⁵⁷Ca in the f7/2–p3/2–p1/2–f5/2 shell model with a quadrupole force, spin 11/2

⁵⁷Ca is modelled as 17 neutrons outside an inert ⁴⁰Ca core, in the finite basis of the orbits 0f7/2, 1p3/2, 1p1/2 and 0f5/2 at ε = 0, 2.1, 4 and 6.5 MeV. They interact only through the force −0.06 MeV·(r₁r₂/b²)² P₂(cos θ₁₂) between distinct nucleons, for oscillator orbitals of length b. Bound E, the lowest of the 16 levels with spin I = 11/2.

Bounds are rounded outwards (lower ones down, upper ones up). Gaps come from the printed numbers.

Some diagonal elements of the interaction V, in MeV:
p3/2–p3/2, J = 0, 2: −0.243, 0.146
p3/2–p1/2, J = 1, 2: 0.243, 0.049
p3/2–f5/2, J = 1…4: −0.180, −0.004, 0.184, −0.049
p1/2–p1/2, J = 0: 0
p1/2–f5/2, J = 2, 3: −0.034, 0.168
f5/2–f5/2, J = 0, 2, 4: −0.278, −0.028, 0.139
Between J = 0 pairs in f7/2, p3/2, p1/2, f5/2, V ≈ [−0.289, −0.305, 0, −0.040; −0.305, −0.243, −0.344, −0.059; 0, −0.344, 0, −0.291; −0.040, −0.059, −0.291, −0.278].

Average over all determinants of (f7/2)⁸ (p3/2)⁴ (p1/2)² (f5/2)³. Pair counts times means of the unrounded V are 28·0.0413 for f7/2–f7/2, 32·0.0540 for f7/2–p3/2, 24·0.0058 for f7/2–f5/2, 6·0.0810 for p3/2–p3/2, 8·0.1215 for p3/2–p1/2, 12·0.0120 for p3/2–f5/2, 6·0.0840 for p1/2–f5/2 and 3·0.0555 for f5/2–f5/2, with a mean of 0 for the other 17 pairs. With Σε = 35.9, this centroid, taken without regard to spin, is 41.20.

H is the sum over 136 pairs of V + (ε₁ + ε₂)/16, whose lowest eigenvalues are at least −0.529 (J = 0), −0.402 (J = 2), −0.203 (J = 4) and −0.147 (J = 2). So E ≥ 136·(−0.529) ≥ −71.95. By Sasaki's bound one pair state holds at most (17 − 1)/2 = 8 pairs, so filling the multiplets gives E ≥ 8·(−0.529) + 40·(−0.402) + 72·(−0.203) + 16·(−0.147) ≥ −37.28.

Minimizing ⟨H⟩ over two-body density matrices that obey necessary conditions gives a lower bound. Coupled to good angular momentum, the matrix has 94 entries, with ⟨I²⟩ = 143/4 (which fixes the spin only on average). D, Q and G require ⟨O†O⟩ ≥ 0 for O = aa, a†a† and a†a, and T1 and T2 require ⟨O†O + OO†⟩ ≥ 0 for a†a†a† and a†a†a, in blocks labelled by the rank of O. Where a row's optimum clearly violates a block not yet imposed, one is named.
conditions | blocks, largest size | E ≥ | gap | violated eigenvalue | time
D | 7, 8 | −29.12 | 9960% | G(1): −21 | 40 ms
DQ | 14, 8 | 41.74 | 448% | G(2): −0.027 | 60 ms
DG | 15, 13 | 41.47 | 485% | Q(0): −0.046 | 0.1 s
DQG | 22, 13 | 41.85 | 434% | T2(1/2): −0.40 | 0.1 s
+T1 | 31, 28 | 42.93 | 289% | T2(1/2): −0.024 | 0.3 s
+T2 | 41, 89 | 43.01 | 278% | – | 3 s
From above, diagonalization (30 states, 20 ms) gives 45.08. So 43.01 ≤ E ≤ 45.08 MeV, with the lower bound from the +T2 row, whose own certificate isn't printed. Gaps to that upper bound are shares of 0.745 MeV, the depth of V's lowest eigenvalue.

In the trial state, the DQG certificate's squares make up its gap of 3.23 MeV (Q 56%, G 44%). Of its 8 G blocks, these matter most. Listed, from unrounded values, are the lowest eigenvalue at the DQ optimum, the MeV lost if the block is dropped, and its squares' value in the trial state.
block | eigenvalue | loss | value
(1) | −0.01 | 0.064 | 0.03
(2) | −0.03 | 0.0086 | 1.40

The orbits' occupations (uncertified), and the number of pairs in the fullest J = 0 state:
optimum | f7/2 | p3/2 | p1/2 | f5/2 | pairs
DQ | 7.95 | 3.99 | 2.00 | 3.06 | 1.00
DQG | 7.93 | 4.00 | 2.00 | 3.07 | 1.00
+T1 | 7.74 | 4.00 | 2.00 | 3.26 | 1.00
+T2 | 7.73 | 4.00 | 2.00 | 3.27 | 1.00
diagonalization | 7.99 | 3.01 | 2.00 | 4.00 | 1.00

With ⟨H⟩ ≤ 45.08 added, the last rung proves that the lowest state has, on average, 7.35 to 8.00 nucleons in f7/2, 3.00 to 4.00 in p3/2, 1.18 to 2.00 in p1/2 and 3.26 to 4.16 in f5/2.